Counting the levels of a sum of two powers

In the continuum in three dimensions, H = −∇² + V(r) (ħ = 1, mass ½), with V(r) = √r − 0.2/√r. For E = 3.5, 3 and 2.6, limit the number N(ℓ) of levels below E with angular momentum ℓ, and the total Σ(2ℓ + 1)N(ℓ).

Limits and their constants are rounded outwards to the digits shown (lower ones down, upper ones up), before being turned into whole counts. The tables' limits and the percentages come from the printed numbers.

In t = ln r, N(ℓ) counts the levels of −d²/dt² − q below −λ², where λ = ℓ + ½ and q = r²(E − V). At E = 3.5, q = 0.2r^(3/2) + 3.5r² − r^(5/2), which peaks at r ≈ 8.1 and vanishes at 12.6. As q ≤ 47.52 ≤ 7.5², only ℓ ≤ 6 can count (Hardy). Each nodal interval needs its own share of ∫q₊^p dt, where q₊ = max(q, 0) (Bargmann for p = 1, otherwise Glaser–Martin–Grosse–Thirring):
∫q₊ dt ≈ 58.379, times 1/2, gives N ≤ 29.19/λ
∫q₊² dt ≈ 1879.5, times 3/16, gives N ≤ 352.5/λ³
∫q₊⁴ dt ≈ 2935600, times 945/8192, gives N ≤ 338700/λ⁷
∫√q₊ dt ≈ 12.964, times 2/π, gives N ≤ 8.26, as V is monotonic (Calogero–Cohn)
Solvable wells in t, with y ∝ r^b, give both limits. Morse's c + A(2y − y²) has ⌈(√A − √(λ² − c))/|b| − ½⌉ levels. Pöschl and Teller's c + Ay/(1 + y)² has ⌈(√(A + b²/4) − 2√(λ² − c))/b − ½⌉ levels. A negative count means none. Interval arithmetic proves:
(a) Aimed at ℓ = 4, y = (r/8.1)^(3/2) allows q ≥ −5.58 + 53(2y − y²), so N ≥ ⌈4.353 − 2√(λ² + 5.58)/3⌉.
(b) Aimed at ℓ = 0, y = (r/7.7)^(3/2) allows q ≥ −1.28 + 41(2y − y²), so N ≥ ⌈3.768 − 2√(λ² + 1.28)/3⌉.
(c) Aimed at ℓ = 4, y = (r/7.2)⁴ allows q ≤ 13.07 + 164y/(1 + y)², so N ≤ ⌈2.741 − √(λ² − 13.07)/2⌉ for λ² > 13.07.
(d) Aimed at ℓ = 0, y = (r/8.1)^(5/4) allows q ≤ 48(2y − y²), so N ≤ ⌈5.043 − 4λ/5⌉.
The table has the three integral limits that depend on λ, which are to be rounded down, and the lettered ones, which are to be rounded up. Then come the range that all the limits prove, Calogero and Cohn's included, and the true N from a validated node count.
ℓ | p=1 | p=2 | p=4 | (a) | (b) | (c) | (d) | proved | N
0 | 58.4 | 2820 | 43400000 | 2.74 | 2.94 | none | 4.65 | 3–5 | 4
1 | 19.5 | 105 | 19900 | 2.48 | 2.51 | none | 3.85 | 3–4 | 3
2 | 11.7 | 22.6 | 555 | 2.06 | 1.93 | none | 3.05 | 3–4 | 3
3 | 8.34 | 8.23 | 52.7 | 1.53 | 1.31 | none | 2.25 | 2–3 | 2
4 | 6.49 | 3.87 | 9.07 | 0.96 | 0.67 | 1.41 | 1.45 | 1–2 | 2
5 | 5.31 | 2.12 | 2.23 | 0.36 | 0.02 | 0.67 | 0.65 | 1 | 1
6 | 4.50 | 1.29 | 0.70 | −0.26 | −0.64 | 0.05 | −0.15 | 0 | 0
The total, 71, is bracketed by 3 + 9 + 15 + 14 + 9 + 11 = 61 and 5 + 12 + 20 + 21 + 18 + 11 = 87. For ℓ ≤ 6, Bargmann alone allows 387, and all the integrals 177. Numerically, as λ rises from ½, N drops at λ ≈ 1.141, 2.855, 4.501 and 6.104. These have Σλ ≈ 14.601 and Σλ³ ≈ 343.37, which are 50% and 97% of their Lieb–Thirring limits, 29.19 and 352.5.

At E = 3, q = 0.2r^(3/2) + 3r² − r^(5/2), which peaks at r ≈ 6.0 and vanishes at 9.40. As q ≤ 22.76 ≤ 5.5², only ℓ ≤ 4 can count. The integrals are about 28.02001, 431.94, 154730 and 8.9990, so N ≤ 14.02/λ, 80.99/λ³, 17850/λ⁷ and 5.73.
(a) Aimed at ℓ = 3, y = (r/6)^(3/2) allows q ≥ −2.25 + 25(2y − y²), so N ≥ ⌈17/6 − 2√(λ² + 2.25)/3⌉.
(b) Aimed at ℓ = 0, y = (r/5.7)^(3/2) allows q ≥ −0.69 + 20(2y − y²), so N ≥ ⌈2.481 − 2√(λ² + 0.69)/3⌉.
(c) Aimed at ℓ = 3, y = (r/5.5)⁴ allows q ≤ 7.48 + 68y/(1 + y)², so N ≤ ⌈1.622 − √(λ² − 7.48)/2⌉ for λ² > 7.48.
(d) Aimed at ℓ = 0, y = (r/6)^(5/4) allows q ≤ 23(2y − y²), so N ≤ ⌈3.337 − 4λ/5⌉.
ℓ | p=1 | p=2 | p=4 | (a) | (b) | (c) | (d) | proved | N
0 | 28.1 | 648 | 2290000 | 1.77 | 1.83 | none | 2.94 | 2–3 | 3
1 | 9.35 | 23.998 | 1050 | 1.41 | 1.33 | none | 2.14 | 2–3 | 2
2 | 5.61 | 5.19 | 29.3 | 0.88 | 0.72 | none | 1.34 | 1–2 | 1
3 | 4.01 | 1.89 | 2.78 | 0.29 | 0.08 | 0.53 | 0.54 | 1 | 1
4 | 3.12 | 0.89 | 0.48 | −0.33 | −0.57 | −0.16 | −0.26 | 0 | 0
The total, 21, is bracketed by 2 + 6 + 5 + 7 = 20 and 3 + 9 + 10 + 7 = 29.

At E = 2.6, q = 0.2r^(3/2) + 2.6r² − r^(5/2), which peaks at r ≈ 4.6 and vanishes at 7.15. As q ≤ 11.61 ≤ 3.5², only ℓ ≤ 2 can count. The integrals are about 14.329, 112.63, 10495 and 6.4496, so N ≤ 7.165/λ, 21.12/λ³, 1211/λ⁷ and 4.11.
(a) Aimed at ℓ = 2, y = (r/4.6)^(3/2) allows q ≥ −1.55 + 13(2y − y²), so N ≥ ⌈1.903 − 2√(λ² + 1.55)/3⌉.
(b) Aimed at ℓ = 0, y = (r/4.3)^(3/2) allows q ≥ −0.32 + 10(2y − y²), so N ≥ ⌈1.608 − 2√(λ² + 0.32)/3⌉.
(c) Aimed at ℓ = 2, y = (r/4.6)^(5/4) allows q ≤ 0.62 + 11(2y − y²), so N ≤ ⌈2.154 − 4√(λ² − 0.62)/5⌉ for λ² > 0.62.
(d) Aimed at ℓ = 0, y = (r/4.3)^(5/4) allows q ≤ 12(2y − y²), so N ≤ ⌈2.272 − 4λ/5⌉.
ℓ | p=1 | p=2 | p=4 | (a) | (b) | (c) | (d) | proved | N
0 | 14.4 | 169 | 156000 | 1.008 | 1.10 | none | 1.88 | 2 | 2
1 | 4.78 | 6.26 | 70.9 | 0.60 | 0.53 | 1.14 | 1.08 | 1–2 | 1
2 | 2.87 | 1.36 | 1.99 | 0.04 | −0.11 | 0.26 | 0.28 | 1 | 1
The total, 10, is bracketed by 2 + 3 + 5 = 10 and 2 + 6 + 5 = 13.